Weighted cluster bounds for the ionic Hubbard model on a two-dimensional net with four-rings, pentagons and four sites per cell at n = 7/4

Spin-½ electrons move on an infinite two-dimensional lattice with sites A, B, C and D in each cell. Each cell's bonds, with the far end's cell offset in brackets, are of four types:
  α: A–B, A–D
  β: B–C, C–D
  γ: A–B(1,0), A–D(1,1)
  δ: A–A(0,1)
Coordination numbers are 6 for A, 3 for B and D, and 2 for C.

  H = −Σ_bonds t T_ij + Σ_sites [U d_i + ε n_i],

with T_ij = Σ_σ (c†_iσ c_jσ + h.c.), n_i = n_i↑ + n_i↓ and d_i = n_i↑ n_i↓. Here t = 1 and U = 8; ε = −1 on A; ε = 1 on B, C and D. There are n = 7/4 electrons per site, or 7 per cell, and e is the ground-state energy per site. How well do clusters of 2 to 7 sites, and stars, bound e from below?

Bounds are rounded outwards (lower ones down, upper ones up), and levels are rounded down unless marked “about”; a tiny safety margin can shift even round values. Gaps come from the printed numbers.

Single bonds. Sharing each site's terms equally among its bonds writes H − μ Σ n_i, with μ = 12.2, as a sum of two-site operators h.
  α, 2 per cell (1 = A, 2 = B): h = −T_12 + (4/3) d_1 + (8/3) d_2 − 2.2 n_1 − (56/15) n_2. With N = 0 to 4 electrons the lowest levels are 0, −89/30 − (1/30)√1429 ≥ −4.2268, −7.2347, −6.9 − 0.1√101 ≥ −7.9050 and −118/15.
  β, 2 per cell (1 = B, 2 = C): h = −T_12 + (8/3) d_1 + 4 d_2 − (56/15) n_1 − 5.6 n_2. The levels are 0, −14/3 − (1/15)√421 ≥ −6.0346, −10.3332, −32/3 − (1/15)√241 ≥ −11.7017 and −12.
  γ, 2 per cell (1 = A, 2 = B): the same h as α.
  δ, 1 per cell (1 = A, 2 = A): h = −T_12 + (4/3)(d_1 + d_2) − 2.2(n_1 + n_2). The levels are 0, −3.2, −56/15 − (2/3)√10 ≥ −5.8416, −94/15 and −92/15.
A cell has ⟨Σ n_i⟩ = 7, so e ≥ [2 × (−7.905) + 2 × (−12) + 2 × (−7.905) − 6.2667 + 12.2 × 7]/4 ≥ 5.8783.

Stars. Give each site its own terms, with μ = 10.5, and half of each of its bonds. Its neighbours then enter through a single orbital 2, with hopping ½√(Σt²).
  A: Σt² = 6 × 1², so h = −√1.5 T_12 + 8 d_1 − 11.5 n_1, with lowest levels 0, −5.75 − 0.25√553 ≥ −11.6290, −15.7408, −13.25 − 0.25√73 ≥ −15.3861 and −15 for N = 0 to 4.
  B and D: Σt² = 3 × 1², so h = −√0.75 T_12 + 8 d_1 − 9.5 n_1, with lowest levels 0, −4.75 − 0.25√373 ≥ −9.5784, −11.7178, −10.25 − 0.25√21 ≥ −11.3957 and −11 for N = 0 to 4.
  C: Σt² = 2 × 1², so h = −√0.5 T_12 + 8 d_1 − 9.5 n_1, with lowest levels 0, −4.75 − 0.75√41 ≥ −9.5524, −11.5179, −10.25 − 0.25√17 ≥ −11.2808 and −11 for N = 0 to 4.
So e ≥ [−15.7408 + 2 × (−11.7178) − 11.5179 + 10.5 × 7]/4 ≥ 5.7014.

Upper bounds come from trial states. Uncorrelated sites, filled at random so as to minimize just the on-site terms, have energy 6.75. A Hartree–Fock state (local spins up to 0.14, a net spin of 0.12 per site) gives e ≤ 6.2568. Separate strips holding 19/21 of the bonds, in matrix-product states of bond dimension 50, give e ≤ 6.2647. A gap is the distance from a lower bound to 6.2568, relative to the energy 6.75 − 6.2568 = 0.4932 gained over the uncorrelated sites.

Anderson's clusters. Averaging a ground state over the lattice's symmetries keeps its energy and gives equivalent terms equal means. The equivalent sites are B ~ D. So if a cluster operator h has the same total coefficient, for each type of term, as one cell of H − μ Σ n_i, then 4e − 7μ = ⟨h⟩, which is at least the lowest level λ of h over all sectors of particle number and Sᶻ. Each bound has its own best μ, and a cluster's means refer to a mixture of the lowest states of h with the right density. Several clusters (I, II, …) may share h, and then their λ add. In equal sharing, each of them counts once for every symmetric copy that it has per cell. The table gives the lower bound on e when each total is shared equally, and when the shares are optimized. Sites are named by position, so B10 is site B of cell (1,0).
row | sites | shape | bonds | largest sector | equal weights | optimized | gap | seconds
(a) | A00 B00 C00; A00 A01 B11 | path; path | 1α 1β; 1γ 1δ | 9 | 5.9068 | 5.9604 | 60% | 0.1
(b) | A00 A10 B10 C10; A00 A01 B11 D11 | star; path | 1α 1β 1γ; 2γ 1δ | 36 | 5.8191 | 5.9888 | 54% | 0.2
(c) | A00 A10 B10 C10; A00 A01 B11 C11 | star; path | 1α 1β 1γ; 1β 1γ 1δ | 36 | 5.9098 | 5.9757 | 57% | 0.1
(d) | A00 A01 A11 B11 C11 | tree | 1α 1β 1γ 1δ | 100 | 5.9806 | 6.0163 | 49% | 0.1
(e) | A00 A01 A11 B11 C11 D11 | 4-ring, two 5-rings | 2α 2β 2γ 1δ | 400 | 6.1354 | 6.1368 | 24% | 0.3
(f) | A00 A01 B10 A11 B11 C11 D11 | 4-ring, two 5-rings, one dangling site | 2α 2β 3γ 1δ | 1225 | 6.0651 | 6.1368 | 24% | 2
With equal weights (b) and (f) each lose to some smaller cluster. Optimized, (e) with 6 sites beats every equal-weight row.

Number the sites as listed, from 1. Row (a) has bonds α 12, β 23 in I and γ 23, δ 12 in II. Its optimized weights, at μ = 11.99, round to
  h on I = −2 T_12 − 2 T_23 + 2.67 d_1 + 7.62 d_2 + 8 d_3 − 4.33 n_1 − 11.37 n_2 − 10.99 n_3.
  h on II = −2 T_23 − T_12 + 3.08 d_1 + 2.25 d_2 + 8.38 d_3 − 3.91 n_1 − 4.75 n_2 − 10.61 n_3.
With 0, 1, 2, … electrons the lowest levels are about 0.00, −13.44, −24.61, −30.41, −33.95, −35.089, −35.090 on I; 0.00, −11.24, −18.04, −22.07, −24.49, −24.999, −24.83 on II. The proved minima give e ≥ [−35.0901 − 24.9988 + 11.99 × 7]/4 ≥ 5.9602. A separate certificate, not shown, has less rounded coefficients, and its own minima over all particle numbers give 5.9604.

Row (b) has bonds α 23, β 34, γ 13 in I and γ 14 23, δ 12 in II. Its optimized weights, at μ = 11.43, round to
  h on I = −2 T_23 − 2 T_34 − 0.25 T_13 + 0.46 d_1 − 0.5 d_2 + 5.25 d_3 + 8 d_4 − 0.52 n_1 − 1.2 n_2 − 8.99 n_3 − 10.43 n_4.
  h on II = −1.75(T_14 + T_23)/2 − T_12 + 8.04(d_1 + d_2)/2 + 10.75(d_3 + d_4)/2 − 10.71(n_1 + n_2)/2 − 11.87(n_3 + n_4)/2.
The levels are about 0.00, −11.97, −21.77, −26.18, −28.35, −28.91, −29.247, −29.250, −29.07 on I; 0.00, −7.04, −13.61, −19.30, −24.08, −25.93, −26.804, −26.805, −26.37 on II. The proved minima give e ≥ [−29.2502 − 26.8048 + 11.43 × 7]/4 ≥ 5.9887. A separate certificate with less rounded coefficients gives 5.9888.

Row (d) has bonds α 34, β 45, γ 24, δ 12. Its optimized weights, at μ = 11.32, round to
  h = −2 T_34 − 2 T_45 − 2 T_24 − T_12 + 1.77 d_1 + 4.65 d_2 + 1.58 d_3 + 16 d_4 + 8 d_5 − 2.41 n_1 − 6.87 n_2 − 3.04 n_3 − 20.64 n_4 − 10.32 n_5.
The levels are about 0.00, −21.49, −33.44, −41.34, −46.55, −50.01, −52.73, −54.27, −55.175, −55.175, −54.56. The proved minimum gives e ≥ [−55.1754 + 11.32 × 7]/4 ≥ 6.0161. A separate certificate with less rounded coefficients gives 6.0163.

Row (e) has bonds α 34 36, β 45 56, γ 16 24, δ 12. In its certificate, at μ = 11.45, h is the sum over rows of the coefficient times the average of the operators.
operators | equal share | mean at equal shares (uncertified) | optimized coefficient, rounded
d_i on A, total 8:
  d_1, d_2 | 2/3 | 0.70 | 5.41
  d_3 | 1/3 | 0.65 | 2.59
n_i on A, total −12.45:
  n_1, n_2 | 2/3 | 1.70 | −8.22
  n_3 | 1/3 | 1.65 | −4.23
The terms that leave no choice add −2(T_34 + T_36)/2 − 2(T_45 + T_56)/2 − 2(T_16 + T_24)/2 − T_12 + 16(d_4 + d_6)/2 + 8 d_5 − 20.9(n_4 + n_6)/2 − 10.45 n_5.
The levels are about 0.00, −12.08, −23.20, −32.67, −38.44, −43.05, −47.40, −50.98, −53.75, −54.82, −55.603, −55.603, −55.600. The proved minimum gives e ≥ [−55.6035 + 11.45 × 7]/4 ≥ 6.1366. A separate certificate with less rounded coefficients gives 6.1368. Equal weights let ⟨n_1⟩ exceed ⟨n_3⟩ by 0.05, and the optimum brings both to about 1.68.

The gap 0.1200 of (e) splits among the terms of H by the difference of their uncertified means:
term | coefficient per site | mean in the bound | in the best trial state | part of the gap
T_ij on α bonds | −0.5 | 0.53157 | 0.33433 | 0.0986
T_ij on β bonds | −0.5 | 0.35484 | 0.52201 | −0.0836
T_ij on γ bonds | −0.5 | 0.41490 | 0.22999 | 0.0925
T_ij on δ bonds | −0.25 | 0.49930 | 0.13869 | 0.0902
d_i on A | 2 | 0.67530 | 0.83079 | 0.3110
d_i on B and D | 4 | 0.73469 | 0.72543 | −0.0370
d_i on C | 2 | 0.85531 | 0.71834 | −0.2739
n_i on A | −0.25 | 1.67530 | 1.83079 | −0.0389
n_i on B and D | 0.5 | 1.73469 | 1.72543 | −0.0046
n_i on C | 0.25 | 1.85531 | 1.71834 | −0.0342
These approximate parts add up to 0.1201.

Result: 6.1368 ≤ e ≤ 6.2568, a gap of 24%. The lower bound comes from the separate certificate for row (e).